Effective mass along ∇x from the ground state's density, in a face-centred cubic lattice with space group Fd3̄m

In the infinite continuum, H = −∇² + (∇²√ρ)/√ρ has ground state √ρ, where

ρ = 1 − 0.6 C₁
C₁ = sin(x + y) sin z + cos(x − y) cos z

For small k along ∇x the lowest band is φ|k|². Bound φ = m/m*, which is also a mean-field condensate's superfluid fraction at this density.

Bounds are rounded outwards (lower ones down, upper ones up). Percentages come from the printed numbers.

For periodic u, the state √ρ exp(iκ(x + u)) has energy κ²J, where J = ⟨ρ|∇(x + u)|²⟩ is a mean over the cell. The best u is exact to order κ², so φ = min J. Subdividing the cell proves 0.15 ≤ ρ ≤ 1.85, so φ ≥ 0.15. By Cauchy–Schwarz, any conserved current also gives a lower bound. A uniform one gives φ ≥ 1/⟨1/ρ⟩ ≥ 0.77, and straight streamlines (Leggett) the mean of each line's harmonic mean, φ ≥ 0.79. At fixed x, ρ averages to 1, so no u(x) improves on φ ≤ 1.

Any u has a residual r = ∇·ρ∇(x + u), and correcting it would lower J by exactly ⟨r (−∇·ρ∇)⁻¹ r⟩. Replacing ρ there by its extremes puts the minimum between J − R/0.15 and J − R/1.85, where R = ⟨r (−∇²)⁻¹ r⟩. These three waves are needed, with −∇²f = tf:

wave | t | mean square
f₁ = cos(x + y) sin z − sin(x − y) cos z | 3 | 1/2
f₂ = cos 2x sin 2y + cos 2x sin 2z | 8 | 1/2
f₃ = sin 2x cos 2y cos 2z | 12 | 1/8

∇x·∇C₁ = f₁. So u = 0 has r = −0.6 f₁ and R = 0.6²×(1/2)/3 ≈ 0.06000, giving 0.600 ≤ φ ≤ 0.968, which gains nothing from below. Next vary u in f₁.

−∇·(C₁∇f₁) = 2 f₂ − 3 f₃

With coefficient c₁, J = 1 + 0.6 c₁ + 1.5 c₁². Near its minimum, u = −0.2 f₁ has J ≈ 0.9400 and
r = −0.24 f₂ + 0.36 f₃.
Then R ≈ 0.00495 (73% from f₂ and the rest from f₃), so 0.907 ≤ φ ≤ 0.938. The best u has the symmetry of ∇x·∇ρ, and all such waves up to a cutoff give:

symmetrized waves in u | J ≤ | φ ≥ | φ ≤ | width/(1 − φ) | time
1 with t ≤ 3 | 0.941 | 0.906 | 0.938 | 48% | 0.9 ms
4 with t ≤ 11 | 0.9358 | 0.9260 | 0.9350 | 14% | 0.8 ms
9 with t ≤ 20 | 0.93386 | 0.93278 | 0.93378 | 1.5% | 5 ms
20 with t ≤ 36 | 0.93368 | 0.93355 | 0.93367 | 0.18% | 1 ms
46 with t ≤ 68 | 0.9336464 | 0.9336376 | 0.9336457 | 0.012% | 2 ms
102 with t ≤ 120 | 0.93364426 | 0.93364398 | 0.93364424 | 0.00039% | 8 ms

So 1.07107178 ≤ m*/m ≤ 1.07107209. Second order in ρ − 1 gives 1 − 0.06000, which is provably too high, by about 9.6% of 1 − φ.

Changing the modulation gives:

ρ | second order | certified φ
1 − 0.3 C₁ | 0.9850 | [0.9846, 0.9847]